Adding strictly correlated dipoles to 7 sites of a triangular lattice

A finite lattice model has any number of dipoles, at most one per site. Along two unit vectors at 60°, the sites are A (2,0), B (3,0), C (4,0), D (0,1), E (1,1), F (2,1), G (3,1):

     A B C
  D E F G

The dipolar pair energy 400/r³ is rounded to w = 400, 77, 50, 22, 15, 9 at squared distances r² = 1, 3, 4, 7, 9, 13. For 0 ≤ x ≤ 1 the mean occupations are ρ = A 0.85, B 0.45, C x, D 0.95, E 0.8, F 0.45, G x. A plan is a mixture of configurations (lists of occupied sites) with these means, and V(x) is the least mean repulsion of any plan.

The pair energies are
    B   C  D   E   F   G
A 400  50 77 400 400  77
B     400 22  77 400 400
C          9  22  77 400
D            400  50  15
E                400  50
F                    400

Lower bounds. For a potential u on the sites, let c be the least of repulsion minus summed u over the 128 configurations. Averaging over a plan gives V(x) ≥ c + Σ u_i ρ_i(x), a line of slope u_C + u_G. Each u below is optimal at the stated x, and a configuration that attains c is in brackets.
1. At x = 0, u = (877, 499, 81, 527, 1200, 850, 142) has c = 1376 − 3103 = −1727 (ABDE) and Σuρ = 2813.15 + 223x, so V ≥ 1086.15 + 223x.
2. At x = 1, u = (1004, 1299, 908, 551, 1272, 1327, 1265) has c = 2799 − 6299 = −3500 (ABCDEG) and Σuρ = 3576.15 + 2173x, so V ≥ 76.15 + 2173x.
3. Lines 1 and 2 cross at x ≈ 0.52, where u = (954, 899, 481, 536, 1222, 927, 542) has c = 1857 − 4092 = −2235 (ABCDE) and Σuρ = 3119.4 + 1023x, so V ≥ 884.4 + 1023x.
4. Lines 1 and 3 cross at x ≈ 0.25, where u = (1222, 844, 158, 536, 1222, 1195, 487) has c = 1376 − 3824 = −2448 (ABDE) and Σuρ = 3443.05 + 645x, so V ≥ 995.05 + 645x.
5. Lines 2 and 3 cross at x ≈ 0.70, where u = (1250, 1222, 804, 536, 1222, 1277, 892) has c = 1885 − 5089 = −3204 (ABCDF) and Σuρ = 3673.85 + 1696x, so V ≥ 469.85 + 1696x.
6. Lines 1 and 4 cross at x ≈ 0.22, where u = (932, 554, 136, 527, 1200, 905, 197) has c = 1376 − 3213 = −1837 (ABDE) and Σuρ = 2909.4 + 333x, so V ≥ 1072.4 + 333x.
7. Lines 3 and 4 cross at x ≈ 0.29, where u = (1222, 899, 213, 536, 1222, 1195, 542) has c = 1918 − 4421 = −2503 (ABDEG) and Σuρ = 3467.8 + 755x, so V ≥ 964.8 + 755x.
8. Lines 3 and 5 cross at x ≈ 0.62, where u = (954, 926, 508, 536, 1222, 1249, 864) has c = 1918 − 4502 = −2584 (ABDEG) and Σuρ = 3276.45 + 1372x, so V ≥ 692.45 + 1372x.
9. Lines 2 and 5 cross at x ≈ 0.83, where u = (1300, 1299, 881, 551, 1272, 1327, 969) has c = 2799 − 6272 = −3473 (ABCDEG) and Σuρ = 3827.75 + 1850x, so V ≥ 354.75 + 1850x.
10. Lines 4 and 6 cross at x ≈ 0.25, where u = (945, 567, 149, 527, 1213, 918, 210) has c = 1376 − 3252 = −1876 (ABDE) and Σuρ = 2942.55 + 359x, so V ≥ 1066.55 + 359x.
11. Lines 5 and 8 cross at x ≈ 0.69, where u = (982, 954, 536, 536, 1222, 1277, 892) has c = 1918 − 4586 = −2668 (ABDEG) and Σuρ = 3325.45 + 1428x, so V ≥ 657.45 + 1428x.
12. Lines 5 and 9 cross at x ≈ 0.75, where u = (1285, 1257, 839, 536, 1257, 1312, 927) has c = 1885 − 5229 = −3344 (ABCDF) and Σuρ = 3763.1 + 1766x, so V ≥ 419.1 + 1766x.
13. Lines 2 and 9 cross at x ≈ 0.86, where u = (1031, 1299, 881, 551, 1272, 1327, 1238) has c = 2799 − 6272 = −3473 (ABCDEG) and Σuρ = 3599.1 + 2119x, so V ≥ 126.1 + 2119x.
14. Lines 9 and 12 cross at x ≈ 0.77, where u = (1300, 1272, 854, 551, 1272, 1327, 942) has c = 1885 − 5304 = −3419 (ABCDF) and Σuρ = 3815.6 + 1796x, so V ≥ 396.6 + 1796x.

Upper bounds. At both ends, and wherever the highest line changes, a plan attains it:
x = 0: 0.3 ABDE + 0.25 ADE + 0.2 ADF + 0.15 BDEF + 0.05 ADEF + 0.05 AEF costs 0.3·1376 + 0.25·877 + 0.2·527 + 0.15·1349 + 0.05·1727 + 0.05·1200 = 1086.15.
Lines 1 and 6, x = 13.75/110 = 0.125: 0.3 ABDE + 0.2 ADF + 0.15 BDEF + 0.125 ACDE + 0.125 ADEG + 0.05 ADEF + 0.05 AEF costs 0.3·1376 + 0.2·527 + 0.15·1349 + 0.125·958 + 0.125·1019 + 0.05·1727 + 0.05·1200 = 1114.025.
Lines 6 and 10, x = 5.85/26 = 0.225: 0.3 ABDE + 0.225 ADEG + 0.2 ACDF + 0.15 BDEF + 0.05 ADEF + 0.05 AEF + 0.025 ACDE costs 0.3·1376 + 0.225·1019 + 0.2·663 + 0.15·1349 + 0.05·1727 + 0.05·1200 + 0.025·958 = 1147.325.
Lines 10 and 4, x = 71.5/286 = 0.25: 0.3 ABDE + 0.25 ADEG + 0.2 ACDF + 0.15 BDEF + 0.05 ACEF + 0.05 ADEF costs 0.3·1376 + 0.25·1019 + 0.2·663 + 0.15·1349 + 0.05·1349 + 0.05·1727 = 1156.3.
Lines 4 and 7, x = 30.25/110 = 0.275: 0.275 ABDE + 0.275 ADEG + 0.175 ACDF + 0.15 BDEF + 0.05 ACDEF + 0.05 ACEF + 0.025 ABDF costs 0.275·1376 + 0.275·1019 + 0.175·663 + 0.15·1349 + 0.05·1885 + 0.05·1349 + 0.025·1349 = 1172.425.
Lines 7 and 3, x = 80.4/268 = 0.3: 0.25 ABDE + 0.25 ADEG + 0.2 ACDF + 0.15 BDEF + 0.05 ABDEG + 0.05 ACDEF + 0.05 ACEF costs 0.25·1376 + 0.25·1019 + 0.2·663 + 0.15·1349 + 0.05·1918 + 0.05·1885 + 0.05·1349 = 1191.3.
Lines 3 and 8, x = 191.95/349 = 0.55: 0.3 ABDEG + 0.2 ACDEF + 0.2 ACDF + 0.15 BDEG + 0.1 ACDEG + 0.05 ACEF costs 0.3·1918 + 0.2·1885 + 0.2·663 + 0.15·964 + 0.1·1500 + 0.05·1349 = 1447.05.
Lines 8 and 11, x = 35/56 = 0.625: 0.3 ABDEG + 0.25 ACDEG + 0.15 BCDEF + 0.125 ACDF + 0.075 ADFG + 0.05 ACDEF + 0.05 ACEF costs 0.3·1918 + 0.25·1500 + 0.15·1857 + 0.125·663 + 0.075·1019 + 0.05·1885 + 0.05·1349 = 1549.95.
Lines 11 and 5, x = 187.6/268 = 0.7: 0.3 ABDEG + 0.25 ACDEG + 0.15 ACDFG + 0.15 BCDEF + 0.05 ACDEF + 0.05 ACDF + 0.05 ACEF costs 0.3·1918 + 0.25·1500 + 0.15·1555 + 0.15·1857 + 0.05·1885 + 0.05·663 + 0.05·1349 = 1657.05.
Lines 5 and 12, x = 50.75/70 = 0.725: 0.275 ABDEG + 0.275 ACDEG + 0.175 ACDFG + 0.15 BCDEF + 0.05 ACDEF + 0.05 ACEF + 0.025 ABCDF costs 0.275·1918 + 0.275·1500 + 0.175·1555 + 0.15·1857 + 0.05·1885 + 0.05·1349 + 0.025·1885 = 1699.45.
Lines 12 and 14, x = 22.5/30 = 0.75: 0.3 ACDEG + 0.25 ABDEG + 0.15 ACDFG + 0.15 BCDEF + 0.05 ABCDF + 0.05 ACDEF + 0.05 ACEFG costs 0.3·1500 + 0.25·1918 + 0.15·1555 + 0.15·1857 + 0.05·1885 + 0.05·1885 + 0.05·2276 = 1743.6.
Lines 14 and 9, x = 41.85/54 = 0.775: 0.325 ACDEG + 0.225 ABDEG + 0.15 BCDEF + 0.125 ACDFG + 0.075 ABCDF + 0.05 ACDEFG + 0.05 ACEFG costs 0.325·1500 + 0.225·1918 + 0.15·1857 + 0.125·1555 + 0.075·1885 + 0.05·2827 + 0.05·2276 = 1788.5.
Lines 9 and 13, x = 228.65/269 = 0.85: 0.25 ACDEG + 0.2 ACDFG + 0.15 ABCDEG + 0.15 ABDEG + 0.15 BCDEF + 0.05 ACDEFG + 0.05 ACEFG costs 0.25·1500 + 0.2·1555 + 0.15·2799 + 0.15·1918 + 0.15·1857 + 0.05·2827 + 0.05·2276 = 1927.25.
Lines 13 and 2, x = 49.95/54 = 0.925: 0.3 ABCDEG + 0.25 ACDEG + 0.2 ACDFG + 0.075 BCDEF + 0.075 BDEFG + 0.05 ACDEFG + 0.05 ACEFG costs 0.3·2799 + 0.25·1500 + 0.2·1555 + 0.075·1857 + 0.075·2214 + 0.05·2827 + 0.05·2276 = 2086.175.
x = 1: 0.45 ABCDEG + 0.2 ACDFG + 0.15 CDEFG + 0.1 ACDEG + 0.05 ACDEFG + 0.05 ACEFG costs 0.45·2799 + 0.2·1555 + 0.15·1823 + 0.1·1500 + 0.05·2827 + 0.05·2276 = 2249.15.
Mixing neighbouring plans attains it in between, so V is exact throughout. Its greatest sag below its end-to-end chord is 278.75, and relative to that the largest gap was 76% with 2 lines, 21% with 3 or 4, 8.3% with 5 to 7, 4.3% with 8, 1.2% with 9 to 12 and 0.17% with 13.

At a kink two potentials are optimal, so their difference stops a combination of counts n from fluctuating:
x | slope | in every optimal plan
0.125 | 223 → 333 | n(ABCFG) = 2
0.225 | 333 → 359 | n(ABCEFG) = 3
0.25 | 359 → 645 | 277n(ABFG) + 9n(CDE) = 572
0.275 | 645 → 755 | n(BCG) = 1
0.3 | 755 → 1023 | n(C) − n(AF) = −1
0.55 | 1023 → 1372 | 322n(FG) + 27n(BC) = 349
0.625 | 1372 → 1428 | n(ABCFG) = 3
0.7 | 1428 → 1696 | n(ABC) = 2
0.725 | 1696 → 1766 | n(ABCEFG) = 4
0.75 | 1766 → 1796 | n(ABCDEFG) = 5
0.775 | 1796 → 1850 | n(BCG) = 2
0.85 | 1850 → 2119 | n(G) − n(A) = 0
0.925 | 2119 → 2173 | n(CG) − n(A) = 1
For any bias b between 1023 and 1372, V(x) − bx is least at x = 0.55. Of the slope's overall rise of 1950, the kinks where the total number is sharp carry 286 at x = 0.25 (four dipoles) and 30 at x = 0.75 (five dipoles).